22 free fermions in a floor plan of eight rectangles

· · · A ·
· · · B ·
· C D E F
G H · · ·

The lettered columns are 2, 2, 2, 3 and 1 wide, and the rows, from the top, 1, 2, 1 and 2 high. Spinless fermions fill the lowest 22 levels λₙ of the continuum −∇² in their union, which has hard walls. Bound each level and the total energy. Is Weyl's two-term formula a bound?

Bounds are rounded outwards (lower ones down, upper ones up). Gaps and percentages come from the printed numbers.

With area 25, the Li–Yau bound on the sum is 2π×22²/25 ≥ 121.6. Cutting the region into rectangles, and freeing each side that isn't entirely wall, lowers every level. A rectangle's levels are π² times the sum of (half-waves/length)² along x and y:

piece | size | hard on | levels/π²
AB | 3×3 | left, right, top | (1/3)² + (1/6)² = 5/36; (1/3)² + (1/2)² = 13/36; (2/3)² + (1/6)² = 17/36; (2/3)² + (1/2)² = 25/36; (1/3)² + (5/6)² = 29/36; 1 + (1/6)² = 37/36; (2/3)² + (5/6)² = 41/36; 1 + (1/2)² = 5/4; too high: (1/3)² + (7/6)² = 53/36
CH | 2×3 | bottom, top | 0 + (1/3)² = 1/9; (1/2)² + (1/3)² = 13/36; 0 + (2/3)² = 4/9; (1/2)² + (2/3)² = 25/36; 0 + 1 = 1; 1 + (1/3)² = 10/9; (1/2)² + 1 = 5/4; too high: 1 + (2/3)² = 13/9
D | 2×1 | bottom, top | 0 + 1 = 1; (1/2)² + 1 = 5/4; too high: 1 + 1 = 2
E | 3×1 | bottom | 0 + (1/2)² = 1/4; (1/3)² + (1/2)² = 13/36; (2/3)² + (1/2)² = 25/36; 1 + (1/2)² = 5/4; too high: (4/3)² + (1/2)² = 73/36
F | 1×1 | right, bottom, top | (1/2)² + 1 = 5/4; too high: (3/2)² + 1 = 13/4
G | 2×2 | left, bottom, top | (1/4)² + (1/2)² = 5/16; (3/4)² + (1/2)² = 13/16; (1/4)² + 1 = 17/16; too high: (3/4)² + 1 = 25/16

Hard partitions raise every level:

piece | size | levels/π²
ABE | 3×4 | (1/3)² + (1/4)² = 25/144; (1/3)² + (1/2)² = 13/36; (2/3)² + (1/4)² = 73/144; (1/3)² + (3/4)² = 97/144; (2/3)² + (1/2)² = 25/36; (2/3)² + (3/4)² = 145/144; 1 + (1/4)² = 17/16; (1/3)² + 1 = 10/9; 1 + (1/2)² = 5/4; (2/3)² + 1 = 13/9; 1 + (3/4)² = 25/16; (1/3)² + (5/4)² = 241/144; too high: (4/3)² + (1/4)² = 265/144
CD | 4×1 | (1/4)² + 1 = 17/16; (1/2)² + 1 = 5/4; (3/4)² + 1 = 25/16; too high: 1 + 1 = 2
F | 1×1 | too high: 1 + 1 = 2
GH | 4×2 | (1/4)² + (1/2)² = 5/16; (1/2)² + (1/2)² = 1/2; (3/4)² + (1/2)² = 13/16; (1/4)² + 1 = 17/16; (1/2)² + 1 = 5/4; 1 + (1/2)² = 5/4; (3/4)² + 1 = 25/16; too high: (5/4)² + (1/2)² = 29/16

Crouzeix–Raviart levels μₙ on triangles of diameter at most h give 1/λₙ ≤ 1/μₙ + (0.1893h)² (Liu). This proves λ₂₅ ≥ 17.4, which lets the Lehmann–Goerisch method turn 24 piecewise polynomial Ritz functions into lower bounds. Level by level, there are four lower bounds and two upper ones:

n | ≥ cut | ≥ enclosing 10×6 box | ≥ Liu | ≥ Lehmann | ≤ Ritz | ≤ partitioned
1 | 1.09 | 0.37 | 1.68 | 1.69397 | 1.69398 | 1.72
2 | 1.37 | 0.66 | 2.50 | 2.51855 | 2.51856 | 3.09
3 | 2.46 | 1.16 | 3.48 | 3.50013 | 3.50015 | 3.57
4 | 3.08 | 1.19 | 4.18 | 4.20664 | 4.20666 | 4.94
5 | 3.56 | 1.49 | 4.86 | 4.89458 | 4.89460 | 5.01
6 | 3.56 | 1.85 | 6.11 | 6.16668 | 6.16670 | 6.65
7 | 3.56 | 1.98 | 6.47 | 6.52653 | 6.52655 | 6.86
8 | 4.38 | 2.56 | 6.48 | 6.53291 | 6.53293 | 8.02
9 | 4.66 | 2.67 | 7.74 | 7.82882 | 7.82885 | 9.94
10 | 6.85 | 2.74 | 9.22 | 9.33176 | 9.33181 | 10.49
11 | 6.85 | 2.86 | 9.43 | 9.57114 | 9.57123 | 10.49
12 | 6.85 | 3.35 | 9.62 | 9.75935 | 9.75946 | 10.49
13 | 7.95 | 3.56 | 10.66 | 10.77974 | 10.77977 | 10.97
14 | 8.01 | 3.82 | 10.91 | 11.04168 | 11.04173 | 12.34
15 | 9.86 | 4.04 | 11.25 | 11.39603 | 11.39612 | 12.34
16 | 9.86 | 4.48 | 11.57 | 11.71507 | 11.71515 | 12.34
17 | 10.14 | 4.64 | 12.04 | 12.20064 | 12.20071 | 12.34
18 | 10.48 | 4.78 | 12.64 | 12.82026 | 12.82043 | 14.26
19 | 10.96 | 4.93 | 13.12 | 13.31041 | 13.31056 | 15.43
20 | 11.24 | 5.11 | 13.73 | 13.93334 | 13.93358 | 15.43
21 | 12.33 | 5.27 | 14.44 | 14.66303 | 14.66335 | 15.43
22 | 12.33 | 5.93 | 15.20 | 15.44964 | 15.45031 | 16.52

Below, bracketing sums the cut and partitioned columns, and the finer Liu row and the last row sum theirs. The other rows are separate runs. Rows with a polynomial degree use Lehmann–Goerisch and Ritz, on meshes that are plain or graded towards the re-entrant corners. Liu's totals are compared with the last upper bound.

method | size | total ≥ | total ≤ | gap/upper | time
bracketing | 6 and 4 pieces | 151 | 219 | 31% | –
Liu, h = 0.56 | 614 edges | 169.2 | – | 15% | 0.1 s
Liu, h = 0.14 | 10232 edges | 197.3 | – | 1.3% | 2.1 s
degree 2 | 183 functions | no bound, as Ritz value 24 is 18.61 | 209.3 | – | 20 ms
degree 3 | 436 functions | 196.1 | 200.7 | 2.3% | 50 ms
degree 3, graded | 844 functions | 198.6 | 200.2 | 0.80% | 90 ms
degree 5, graded | 3586 functions | 199.8409 | 199.8432 | 0.0012% | 0.4 s

With perimeter 32, Weyl's (25λ − 32√λ)/(4π) = n − 1/2 gives 2.11, 2.95, 3.73, 4.46, 5.17, 5.86, 6.54, 7.21, 7.86, 8.51, 9.15, 9.78, 10.4, 11.0, 11.7, 12.3, 12.9, 13.5, 14.1, 14.7, 15.3, 15.9. It is over 0.6% too high for n = 1, 2, 3, 4, 5, 8, 15, 16, 17, 18, 19, 20, 21 and 22 and over 0.6% too low for n = 6, 10, 11 and 13, so it bounds the levels from neither side. Its total is 205.